Weighted Anderson clusters for a spin-½ Heisenberg branched chain with six sites and two pendant spins per cell

Each cell n ∈ ℤ has spins aₙ, bₙ, cₙ, dₙ, fₙ and gₙ of length ½ (ħ = 1), and

H = Σₙ [aₙ·bₙ + cₙ·dₙ + aₙ·cₙ + cₙ·fₙ + gₙ·aₙ₊₁ + fₙ·gₙ].

Bound the ground-state energy per cell, e, by sharing each coupling among its copies in a finite cluster, equally and then optimally.

Gaps and percentage ranges come from the printed, rounded bounds, and the ranges are rounded outwards (lower ends down, upper ends up).

If the translates of K add up to H, then e is at least K's lowest level. All bounds are verified and rounded outwards. On the consecutive sites f₁, g₁, a₂, b₂, c₂, d₂, f₂ (written f₁…f₂), equal shares give

K = a₂·b₂ + c₂·d₂ + a₂·c₂ + c₂·f₂ + g₁·a₂ + f₁·g₁.

The sectors of K begin at −2.7155 for total spin ½ (14 multiplets), −2.109 for 3/2 (14), −0.814 for 5/2 (6) and 1.5 for 7/2 (1). So e ≥ −2.716.

On g₁…a₃, equal shares give

K = a₂·b₂ + c₂·d₂ + a₂·c₂ + c₂·f₂ + (1/2) (g₁·a₂ + g₂·a₃) + f₂·g₂.

The sectors of K begin at −2.6384 for total spin 0 (14 multiplets), −2.596 for 1 (28), −1.918 for 2 (20), −0.709 for 3 (7) and 1.5 for 4 (1). So e ≥ −2.639.

The lowest multiplet has ⟨g₁·a₂⟩ = −0.29 and ⟨g₂·a₃⟩ = −0.38. To first order, moving part of a positive coupling to a copy with a higher mean raises the level. Optimizing and rounding gives

K = a₂·b₂ + c₂·d₂ + a₂·c₂ + c₂·f₂ + 0.6 g₁·a₂ + 0.4 g₂·a₃ + f₂·g₂.

The sectors of K begin at −2.634 for total spin 0, −2.595 for 1, −1.935 for 2, −0.723 for 3 and 1.5 for 4. So e ≥ −2.634.

Matrix-product states of bond dimension χ give e ≤ −2.455 (χ = 2), −2.583 (χ = 4), −2.5946 (χ = 8) and −2.5947 (χ = 16 to 48). For 13 of the 38 clusters tried, picked by their results, the table has the lower bound with equal shares, that level's total spin, and the bound with optimized shares. A gap is the distance to −2.5947 as a fraction of |e| ≈ 2.5947.

cluster | spins | states | equal shares | total spin | gap | optimized | gap | time
f₁…f₂ | 7 | 128 | −2.716 | ½ | 4.7% | −2.716 | 4.7% | 0.03 s
g₁…a₃ | 8 | 256 | −2.639 | 0 | 1.7% | −2.634 | 1.5% | 0.04 s
a₁…c₂ | 9 | 512 | −2.694 | ½ | 3.8% | −2.616 | 0.82% | 0.07 s
b₁…d₂ | 9 | 512 | −2.703 | ½ | 4.2% | −2.700 | 4.1% | 0.05 s
c₁…f₂ | 9 | 512 | −2.672 | ½ | 3.0% | −2.615 | 0.78% | 0.07 s
d₁…g₂ | 9 | 512 | −2.672 | ½ | 3.0% | −2.672 | 3.0% | 0.02 s
f₁…a₃ | 9 | 512 | −2.719 | ½ | 4.8% | −2.614 | 0.74% | 0.07 s
g₁…b₃ | 9 | 512 | −2.672 | ½ | 3.0% | −2.615 | 0.78% | 0.08 s
g₁…c₃ | 10 | 1024 | −2.689 | 1 | 3.6% | −2.606 | 0.44% | 0.08 s
c₁…a₃ | 11 | 2048 | −2.710 | ½ | 4.4% | −2.6036 | 0.34% | 0.1 s
c₁…b₃ | 12 | 4096 | −2.713 | 0 | 4.6% | −2.6036 | 0.34% | 0.3 s
f₁…f₃ | 13 | 8192 | −2.656 | ½ | 2.4% | −2.6016 | 0.27% | 0.5 s
g₁…a₄ | 14 | 16384 | −2.626 | 0 | 1.2% | −2.5999 | 0.20% | 2 s

So −2.5999 ≤ e ≤ −2.5947. The lower bound comes from the row g₁…a₄, whose shares are listed below. Optimized, f₁…a₃ already beats the −2.626 of 14 spins with equal shares. The cluster b₁…d₂, which cuts a₁·b₁, a₁·c₁ on the left and c₂·f₂ on the right, leaves an optimized gap of 0.1053, which is 5.5 times the 0.0193 of f₁…a₃, which cuts c₁·f₁ on the left and a₃·b₃, a₃·c₃ on the right. On c₁…a₃ optimizing gains 0.1064. With the rest kept equal, reweighting cₙ·dₙ alone recovers 22% of the unrounded gain; cₙ·fₙ alone, 2%; gₙ·aₙ₊₁ alone, 65%; fₙ·gₙ alone, 32% (separate gains need not add up).

On g₁…a₄, the rounded shares below, listed from left to right, prove e ≥ −2.5999. At the optimum, some state of the lowest level gives all copies of a term one mean. The means are uncertified.

term | copies' means at equal shares | new shares | common mean at the optimum | trial state
aₙ·bₙ | −0.58, −0.65 | 0.2, 0.8 | −0.615 | −0.623
cₙ·dₙ | −0.62, −0.58 | 0.38, 0.62 | −0.615 | −0.623
aₙ·cₙ | −0.23, −0.23 | 0.29, 0.71 | −0.225 | −0.217
cₙ·fₙ | −0.25, −0.31 | 0.52, 0.48 | −0.265 | −0.259
gₙ·aₙ₊₁ | −0.34, −0.17, −0.44 | 0.11, 0.76, 0.13 | −0.268 | −0.259
fₙ·gₙ | −0.65, −0.51 | 0.7, 0.3 | −0.611 | −0.615

The classical energy is −1.5, so fluctuations deepen it by 72.9 to 73.4%. Linear spin-wave theory gives −2.4003, above [−2.5999, −2.5947].

With coupling J on fₙ·gₙ, the cluster g₁…a₃ has these rounded best shares. The upper bounds use χ ≤ 16.

J | equal-share bound | shares of gₙ·aₙ₊₁ | e ≥ | e ≤
0.25 | −2.355 | 1, 0 | −2.242 | −2.198
0.5 | −2.412 | 0.75, 0.25 | −2.358 | −2.310
1.5 | −2.948 | 0.45, 0.55 | −2.947 | −2.917
2 | −3.288 | 0.4, 0.6 | −3.282 | −3.258